A particle in a polyomino of 18 squares

· · A · B · ·
· · C · D E F
· · G H I J ·
· K L M N · ·
O P Q R · · ·

A to R are unit squares. Bound the lowest eigenvalue λ of the continuum −∇² in the lettered region, with ψ = 0 on its walls. Then bound the probabilities of some well-occupied squares.

Bounds, including those on probabilities, are rounded outwards (lower ones down, upper ones up). Gaps and the probabilities' ranges come from the printed bounds.

Enlarging the region lowers λ, so the enclosing 7×5 box gives λ ≥ π²(1/49 + 1/25) ≥ 0.5962. Rounding it into a disc of the same area 18 also lowers it (Faber–Krahn), so λ ≥ 2.4048²π/18 ≥ 1.009. Along a wall-to-wall chord of length ℓ, the kinetic energy is at least π²/ℓ² per unit probability. Summed over the axis-parallel chords through a point, 1/ℓ² is 1/25 + 1/16 = 41/400 in G, L and Q; 1/16 + 1/16 = 1/8 in I and N; 1/16 + 1/9 = 25/144 in D, H, M and R; 1/16 + 1/4 = 5/16 in J, K and P; 1/9 + 1/4 = 13/36 in E; 1/25 + 1 = 26/25 in A and C; and no less in B, F and O. So λ ≥ 41π²/400 ≥ 1.011.

The inscribed 3×2 rectangle GHILMN gives λ ≤ 13π²/36 ≤ 3.565. A better trial state mixes the normalized ground states of four rectangles, each extended by zero: u₁ on GHILMN (3×2, level 3.565), u₂ on GHLMQR (2×3, level 3.565), u₃ on KLMPQR (3×2, level 3.565) and u₄ on DEIJ (2×2, level 4.935). Where they overlap, (∫uᵢuⱼ, ∫∇uᵢ·∇uⱼ) is (0.656, 1.44) for u₁u₂ and u₂u₃; (0.193, −0.458) for u₁u₃; (0.0593, −0.353) for u₁u₄. These are rounded to the safe side, and ψ = 10u₁ + 4u₂ + 9u₃ + 2u₄ has ∫ψ² ≥ 337.824 and ∫|∇ψ|² ≤ 844.365, so λ ≤ 2.500.

Hersch's method gives each shared edge its own number p, and adds p∫ψ² over that edge to the energy on one side and −p∫ψ² on the other, which changes nothing in total. Each square then separates into intervals with these Robin coefficients at their ends (∞ at walls), and λ is at least the lowest square's level. The table gives each interval's two coefficients and its ground state, with rounded constants and coordinates measured within the square, and adds up the exact levels, each rounded down.

square | x ends: ground state | y ends: ground state | level ≥
A | (∞, ∞): sin(πx) | (−2.82, ∞): sinh(2.80(1−y)) | 9.869 − 7.836 = 2.033
B | (∞, ∞): sin(πx) | (−2.82, ∞): sinh(2.80(1−y)) | 9.869 − 7.836 = 2.033
C | (∞, ∞): sin(πx) | (−2.8, 2.82): sinh(2.80(1−y) + 2.8) | 9.869 − 7.840 = 2.029
D | (∞, 0.69): sin(1.92x) | (−1.37, 2.82): sinh(1.30(1−y) + 0.50) | 3.672 − 1.680 = 1.992
E | (−0.69, 2.82): sin(0.328(1−x) + 0.12) | (−0.27, ∞): sin(1.38(1−y)) | 0.107 + 1.896 = 2.003
F | (−2.82, ∞): sinh(2.80(1−x)) | (∞, ∞): sin(πy) | −7.836 + 9.869 = 2.033
G | (∞, −0.05): sin(1.54x) | (−0.89, 2.8): sinh(0.599(1−y) + 0.22) | 2.366 − 0.359 = 2.007
H | (0.05, 0.07): cos(0.345x − 0.14) | (−0.28, ∞): sin(1.37(1−y)) | 0.118 + 1.874 = 1.992
I | (−0.07, 1.31): cos(0.894x + 0.078) | (0.21, 1.37): cos(1.09y − 0.19) | 0.799 + 1.186 = 1.985
J | (−1.31, ∞): sinh(0.995(1−x)) | (∞, 0.27): sin(1.73y) | −0.990 + 2.978 = 1.988
K | (∞, −1.29): sinh(0.960x) | (0.24, ∞): sin(1.71(1−y)) | −0.923 + 2.924 = 2.001
L | (1.29, −0.09): cos(0.873x − 0.98) | (0.51, 0.89): cos(1.11y − 0.43) | 0.762 + 1.227 = 1.989
M | (0.09, 1.01): cos(0.926x − 0.097) | (1.11, 0.28): cos(1.06y − 0.81) | 0.857 + 1.131 = 1.988
N | (−1.01, ∞): sinh(0.173(1−x)) | (∞, −0.21): sin(1.42y) | −0.031 + 2.028 = 1.997
O | (∞, −2.82): sinh(2.80x) | (∞, ∞): sin(πy) | −7.836 + 9.869 = 2.033
P | (2.82, −0.72): sin(0.202x + 0.072) | (∞, −0.24): sin(1.40y) | 0.040 + 1.963 = 2.003
Q | (0.72, 0.07): cos(0.812x − 0.73) | (∞, −0.51): sin(1.15y) | 0.658 + 1.333 = 1.991
R | (−0.07, ∞): sin(1.52(1−x)) | (∞, −1.11): sinh(0.581y) | 2.325 − 0.338 = 1.987

Hence λ ≥ 1.985, set by I. Subdividing tightens this. Each row below uses the optimal p on its grid for the lower bound, and Rayleigh–Ritz with piecewise biquadratic functions for the upper one. Graded parts grow as 1:3:5:… from both ends.

parts per side | numbers p | functions | lower | upper | gap/upper | time
1 | 22 | 45 | 1.992 | 2.266 | 12% | 6 ms
2 equal | 116 | 233 | 2.106 | 2.240 | 6.0% | 20 ms
4 equal | 520 | 1041 | 2.169 | 2.230 | 2.7% | 40 ms
8 equal | 2192 | 4385 | 2.199 | 2.226 | 1.2% | 0.2 s
8 graded | 2192 | 4385 | 2.209 | 2.224 | 0.67% | 0.2 s
16 graded | 8992 | 17985 | 2.2193 | 2.2235 | 0.19% | 0.9 s

The certificate's 1.985 closes 80% of the gap between the chords' 1.011 and the upper bound 2.2235.

Add a potential ±v where the ground state has probability P. As a trial state it gives λ(±v) ≤ λ ± vP, so with λ ≤ 2.2235, Hersch's lower bounds on λ(+v) and λ(−v) confine P.

place | v | λ(+v) ≥ | λ(−v) ≥ | proved range of P | best trial state
M | 0.5 | 2.3421 | 2.0788 | 23.7% to 29.0% | 26.3%
L | 0.5 | 2.3323 | 2.0863 | 21.7% to 27.5% | 24.7%
H | 0.5 | 2.2738 | 2.1515 | 10.0% to 14.4% | 12.2%
Q | 1 | 2.2983 | 2.1067 | 7.4% to 11.7% | 9.5%